Young-diagram inequalities for the SU(4) dimerized J₁–J₂ chain

For each n ∈ ℤ, the sites aₙ and bₙ have four states (colours), P swaps two sites, and

H = Σₙ [4 P(aₙ, bₙ) + P(bₙ, aₙ₊₁) + 8 [P(aₙ, aₙ₊₁) + P(bₙ, bₙ₊₁)]].

Bound the ground-state energy per cell, e, in exact rationals.

Bounds are rounded outwards (lower ones down, upper ones up), but values after ≈ are rounded to the nearest. The gap and percentages come from the printed bounds.

Averaged over n, let x = ⟨P(aₙ, bₙ)⟩, y = ⟨P(bₙ, aₙ₊₁)⟩ and z = ⟨P(aₙ, aₙ₊₁) + P(bₙ, bₙ₊₁)⟩/2, so that e = 4x + y + 16z. A block here is two groups of sites, with one coupling inside each and one between them. The sum P(A) of all swaps in a group equals Σ(column − row) over the boxes of its Young diagram, which has at most four rows and is written by row lengths. The swaps across are P(A; B) = P(A ∪ B) − P(A) − P(B), and α⊗β → γ gives the diagrams of A, B and A ∪ B. A block's lowest level, averaged over its images under the lattice's symmetries, is a linear inequality on the means, and a linear program combines these.

Single bonds give x ≥ −1, y ≥ −1 and z ≥ −1, so e ≥ −4 − 1 − 16 = −21. Such blocks of three or four gain nothing in x, y and z alone.

Blocks of up to five sites:
- 2P(b₁, a₂; a₁) − P(b₁, a₂) is least for [11]⊗[1] → [111], at 2(−3 + 1) − (−1) = −3, tied with [2]⊗[1] → [21], so 2x − y + 2z ≥ −3.
- P(a₁, b₁, b₂, a₃; a₂) is least for [211]⊗[1] → [2111], at −5 + 2 = −3, so x + y + 2z ≥ −3 (the last optimum had −4).
Then e = (2x − y + 2z) + 2(x + y + 2z) + 10z ≥ −3 − 6 − 10 = −19. An optimal point is x = −2/3, y = −1/3, z = −1. Such blocks of six gain nothing in x, y and z alone.

Bring in the uncoupled p = ⟨P(aₙ, aₙ₊₂) + P(bₙ, bₙ₊₂)⟩/2, which must cancel in the end:
- P(a₁, a₂, b₂, b₃; b₁, a₃) is least for [211]⊗[2] → [2211], at −5 + 2 − 1 = −4, tied with [22]⊗[11] → [2211], [22]⊗[2] → [222] and [31]⊗[11] → [3111], so x + y + z + p ≥ −2.
- P(a₁, b₂, a₃, a₄; a₂) is least for [211]⊗[1] → [2111], at −5 + 2 = −3, so x + 2z + p ≥ −3.
- 2P(a₁, a₃; a₂) − P(a₁, a₃) is least for [11]⊗[1] → [111], at 2(−3 + 1) − (−1) = −3, tied with [2]⊗[1] → [21], so 4z − p ≥ −3.
Then e = (7/11)(2x − y + 2z) + (18/11)(x + y + z + p) + (12/11)(x + 2z + p) + (30/11)(4z − p) ≥ −21/11 − 36/11 − 36/11 − 90/11 = −183/11 ≈ −16.6364. An optimal point is x = −6/11, y = 1/11, z = −10/11, p = −7/11.

Bring in the uncoupled q = ⟨P(aₙ, bₙ₊₁)⟩, r = ⟨P(bₙ, aₙ₊₂)⟩ and t = ⟨P(aₙ, aₙ₊₃) + P(bₙ, bₙ₊₃)⟩/2, which must cancel in the end:
- 3P(a₁, b₂, a₃; a₂) − P(a₁, b₂, a₃) is least for [111]⊗[1] → [1111], at 3(−6 + 3) − (−3) = −6, tied with [21]⊗[1] → [211] and [3]⊗[1] → [31], so 3x − y + 6z − p − q ≥ −6.
- 4P(a₁, b₂, a₃, a₄; a₂) − P(a₁, b₂, a₃, a₄) is least for [211]⊗[1] → [2111], at 4(−5 + 2) − (−2) = −10, tied with [31]⊗[1] → [311] and [4]⊗[1] → [41], so 4x − y + 7z + 3p − q − r − t ≥ −10.
- 2P(a₂, b₂, a₃, a₄; a₁, b₃) + 3P(a₂, b₂, a₃, a₄) is least for [1111]⊗[11] → [2211], at 2(−5 + 6 + 1) + 3×(−6) = −14, tied with [1111]⊗[2] → [3111] and [211]⊗[2] → [2211], so 5x + 5y + 10z + 5p + 4q + 3r + 2t ≥ −14.
- P(b₁, a₂, b₂, a₃; a₁, b₃) is least for [211]⊗[2] → [2211], at −5 + 2 − 1 = −4, tied with [22]⊗[11] → [2211], [22]⊗[2] → [222] and [31]⊗[11] → [3111], so x + z + p + q ≥ −2.
- 2P(a₂, a₄; a₁) − P(a₂, a₄) is least for [11]⊗[1] → [111], at 2(−3 + 1) − (−1) = −3, tied with [2]⊗[1] → [21], so 2z − p + 2t ≥ −3.
Then e = (208/187)(x + y + z + p) + (59/187)(3x − y + 6z − p − q) + (57/187)(4x − y + 7z + 3p − q − r − t) + (19/187)(5x + 5y + 10z + 5p + 4q + 3r + 2t) + (40/187)(x + z + p + q) + (81/34)(4z − p) + (19/374)(2z − p + 2t) ≥ −416/187 − 354/187 − 570/187 − 266/187 − 80/187 − 243/34 − 57/374 = −3051/187 ≈ −16.3155. An optimal point is x = −71/187, y = 1/187, z = −173/187, p = −131/187, q = 1/187, r = 9/11, t = −173/187.

All two-group blocks of up to six among seven consecutive sites (ordered a₁, b₁, a₂, …), with 9 unknowns, give e ≥ −1189/73 ≈ −16.2877 from 7 inequalities, a separate certificate that is not printed. The uncoupled p, q, r and t were picked with hindsight, by trying subsets of the means in this program's certificate.

From above, take products of antisymmetrized blocks. A swap is −1 inside one, and between blocks its mean is the chance of equal colours. Periods of 1, 2, 3 and 4 cells were searched.
- Single sites, repeated every two cells: give colour 1 to a₁, colour 2 to b₁, colour 3 to a₂ and colour 4 to b₂. Then x = 0, y = 0 and z = 0, so e ≤ 0.
- Pairs, repeated every four cells: antisymmetrize a₁a₂ in colours {1, 2}, b₁b₂ in colours {3, 4}, a₃a₄ in colours {3, 4} and b₃b₄ in colours {1, 2}. Then x = 0, y = (2×0 + 2×1/2)/4 = 1/4 and z = (−4×1 + 4×0)/8 = −1/2, so e ≤ −31/4 = −7.75.
- Up to four sites, repeated every two cells: antisymmetrize a₁b₁a₂b₂ in a singlet. Then x = −1, y = (−1 + 1/4)/2 = −3/8 and z = (−2×1 + 2×1/4)/4 = −3/8, so e ≤ −83/8 = −10.375.

Numerically, weighted clusters of 8 sites certify e ≥ −15.390 (6 s), and a matrix-product state of bond dimension 32 certifies e ≤ −12.770 (6 s). The gap between the rational bounds −1189/73 (from all two-group blocks) and −83/8 is 5.91, about 33% of the best upper bound's depth below the infinite-temperature energy of 5.25.

The matrix-product state has x = −0.583, y = −0.054, z = −0.649, p = −0.008, q = −0.056, r = 0.283 and t = 0.241 (uncertified).

With coupling J on the z bonds, e = 4x + y + 2Jz. Keep to coupled pairs. Other blocks then matter too:
- 2P(a₁, a₂; b₁) − P(a₁, a₂) is least for [11]⊗[1] → [111], at 2(−3 + 1) − (−1) = −3, tied with [2]⊗[1] → [21], so 2x + 2y − z ≥ −3.

J | optimal x, y, z | e ≥
0 to 1 | −1, −4/5, −3/5 | −24/5 − (6/5)J
1 to 3 | −1, −1/2, −3/4 | −9/2 − (3/2)J
3 to 16 | −2/3, −1/3, −1 | −3 − 2J